Ground state of 23 particles with the Riesz repulsion 1/r² in a 3D quartic trap

23 identical classical particles move in 3 dimensions, each with the energy U = ρ⁴/4 at distance ρ from the centre. Each of the 253 pairs adds v = 1/r², with r the straight-line distance. Enclose the lowest energy E₀ over all configurations.

Bounds, including the cost of any other n, are rounded outwards (lower ones down, upper ones up). Gaps come from the printed bounds.

The tangent in r² at r = 2.14 gives v ≥ 0.43671 − 0.047681r² (rounded outwards). As Σ_pairs r² ≤ 23 Σρ², each particle is left with U − 1.096663ρ² ≥ −1.2027, and E₀ ≥ 82.8.

The best of 600 numerical descents (point group Td), with its particles grouped by ρ, and with distances and energies from the unrounded positions:
particles | ρ | nearest r | ΣU | Σv within
1 | 0 | 1.603 | 0 | 0
22 | 1.6 to 1.61 | 1.19 to 1.24 | 36.71 | 64.90
Pairs between rows add 8.52. The total, verified and rounded up, gives E₀ ≤ 110.13.

Let K(x, x′) = Σ_m K_m(ρ, ρ′) P_m(cos γ), with Legendre polynomials of the angle γ at the centre. If each K_m is a positive semidefinite form in a few functions of ρ, then Σ_ij K, with i = j included, is a sum of squares. Subtracting it and sharing the one-body terms among the pairs gives E₀ ≥ 253 min [v − 2K(x, x′) + W(x) + W(x′)] with W = [U − K(x, x)]/22. With functions adapted to the trial configuration above, a semidefinite program picks K at sampled positions, and the minimum is then bounded rigorously on small cells, and far out by the growth of U. Its dual, the relaxed optimum, is a pair distribution that no configuration need have. The table gives its (uncertified) particle count and mean ρ in zones cut midway between the rows above. Gaps are relative to 23a|v′(a)| = 32.5, with a = 1.19 the median nearest distance.
functions for m = 0, 1, … | relaxed optimum | lower bound | gap | seconds
3 1 1 1 | 0.52 at 0.63, 22.48 at 1.51 | 99.6 | 32% | 5.5
4 2 2 1 1 1 | 0.01 at 0.43, 22.99 at 1.54 | 107.69 | 7.5% | 5.9
5 3 2 2 2 1 1 | 1.01 at 0.42, 21.99 at 1.6 | 109.54 | 1.8% | 6.8
6 4 3 3 2 2 2 1 1 1 | 1 at 0.01, 22 at 1.61 | 109.85 | 0.86% | 11
6 5 4 4 3 3 2 2 2 1 1 1 1 | 1 at 0.01, 22 at 1.61 | 109.91 | 0.68% | 9.0

A harmonic costs nothing on a thin shell where its own sum vanishes. On the trial's largest row, the unrounded angles give Σ_ij P_m(cos γ) = 0, 0, 0.07, 0.04, 0, 0.1, 9.08, 82.96, 62.18, 1.86, 3.17, 11.81 for m = 1 to 12. Of the best kernel's gap of 0.22 (with shares from unrounded values), 36% is the trial's Σ_ij K, led by m = 7 (23%) and m = 3 (6%). Passing from sampled positions to whole cells loses 7%, and the rest is pairs above the minimum.

The number n of particles with ρ < 0.8125 is 1 in the trial and 1 in the best kernel's relaxed optimum. Once n is fixed, pairs with two, one or no particles there can have separate minima. For n = 1 a new kernel gives 22 × 0.43604 + 231 × 0.43428 ≥ 109.91. One more kernel is made for n = 0 and one for n = 2 to 23 together (33 s in all), and each n takes the best bound from any kernel, the earlier ones included:
n | E, at least
0 | 110.16
1 | 109.91
2 | 110.51
3 | 111.24
4 to 23 | 111.97
Every ground state thus has n = 1, and any other n costs at least 0.03 more. In all, 109.91 ≤ E₀ ≤ 110.13, a gap of 0.68% against the tangent's 84%.